Two proposed lower bounds for three attracting masses, 5, 9 and 9

In the 3D continuum (ħ = 1), three particles with masses 5, 9 and 9 have
H = p₁²/10 + p₂²/18 + p₃²/18 − 5/r₁₂ − 3/r₁₃ − 3/r₂₃.
E is the bottom of the spectrum at zero total momentum, with no exchange symmetry imposed.
Test these claims.
(a) The local energy of exp(−225r₁₂/14 − 135r₁₃/14 − 27r₂₃/2) is −2097/28 − (6075/196)·cos θ₁ − (675/28)·cos θ₂ − (405/28)·cos θ₃, with θᵢ the angle at i. A triangle's cosines sum to at most 3/2, at 60°, so E ≥ −2097/28 − (6075/196 + 675/28 + 405/28)/2.
(b) The local energy of exp(−225r₁₂/28 − 135r₁₃/28 − 27r₂₃/4) is at least its value for a large triangle, where the 1/r terms vanish and no cosine exceeds 1: E ≥ (−1125/28 − 405/28 − 81/4 − 6075/196 − 675/28 − 405/28)/4.

Final and intermediate bounds are rounded outwards (lower ones down, upper ones up) unless marked otherwise, with their coefficients rounded in the safe direction. The gap comes from the printed bounds.

1. A trial state. Any state's mean energy bounds E from above. Put r₁₂ = x + y, r₁₃ = x + z, r₂₃ = y + z, with volume r₁₂r₁₃r₂₃ dx dy dz. For the weight exp(−αx − βy − γz), let Π = αβγ. In units of 1/Π³, the overlap (the integral of 1) is 2(α + β + γ)(αβ + αγ + βγ) − 4Π, and the integral of 1/r₁₂ is 2α²β² + (α + β + γ)Π. By parts, ψ = e^(−F) has ⟨p²⟩ = ⟨∇²F⟩/2. Take ψ = exp(−3r₁₂/2 − r₁₃ − 3r₂₃/2).
ψ² has (α, β, γ) = (5, 6, 5), Π = 150 and overlap 2·16·85 − 4·150 = 2120. 1/r₁₂ gives 2·30² + 2400 = 4200, 1/r₁₃ gives 2·25² + 2400 = 3650 and 1/r₂₃ gives 2·30² + 2400 = 4200.
Then p₁² gives (3/2)·4200 + 3650 = 9950, p₂² gives (3/2)·4200 + (3/2)·4200 = 12600 and p₃² gives 3650 + (3/2)·4200 = 9950. The kinetic energy is 0.1·9950 + (1/18)·12600 + (1/18)·9950 = 20230/9 and the net attraction is 5·4200 + 3·3650 + 3·4200 = 44550.
Multiplying the exponents by λ gives ⟨H⟩ ≤ 1.0603λ² − 21.014λ. At λ ≈ 9.909, E ≤ −21.014²/(4·1.0603) ≤ −104.1.

2. A bound that holds. Each of these momenta is conjugate to its pair's separation, and is squared using p₁ + p₂ + p₃ = 0:
k₁₂ = 0.6p₁ − 0.4p₂, k₁₂² = 0.6p₁² + 0.4p₂² − 0.24p₃²
k₁₃ = p₁/2 − p₃/2, k₁₃² = p₁²/2 − p₂²/4 + p₃²/2
k₂₃ = p₂/3 − 2p₃/3, k₂₃² = −2p₁²/9 + p₂²/3 + 2p₃²/3
The kinetic energy is at least 5k₁₂²/39 + 7k₁₃²/90 + 37k₂₃²/520, term by term:
p₁²: 0.6·(5/39) + (1/2)(7/90) − (2/9)(37/520) = 0.1
p₂²: 0.4·(5/39) − (1/4)(7/90) + (1/3)(37/520) = 1/18
p₃²: −0.24·(5/39) + (1/2)(7/90) + (2/3)(37/520) = 1/18
As ak² − g/r ≥ −g²/(4a), E ≥ −(25/(5/39) + 9/(7/90) + 9/(37/520))/4 ≥ −109.4.

3. The claims.
(a) comes to −109.6 (rounded up). That's true, as E ≥ −109.4, but the argument fails. With unequal weights the equilateral triangle isn't the worst: the cosine terms reach ((6075/196)·(675/28)/(405/28) + (6075/196)·(405/28)/(675/28) + (675/28)·(405/28)/(6075/196))/2 ≈ 40.75, not 34.78.
(b) comes to −36.2 (rounded down), and is false: the trial state lies at least 67.9 below it. Those exponents are half the cusp values, so −5/(2r₁₂) − 3/(2r₁₃) − 3/(2r₂₃) is left over and the local energy has no lower bound.

Result: −109.4 ≤ E ≤ −104.1. The gap is 5.1% of the trial state's total binding, 104.1.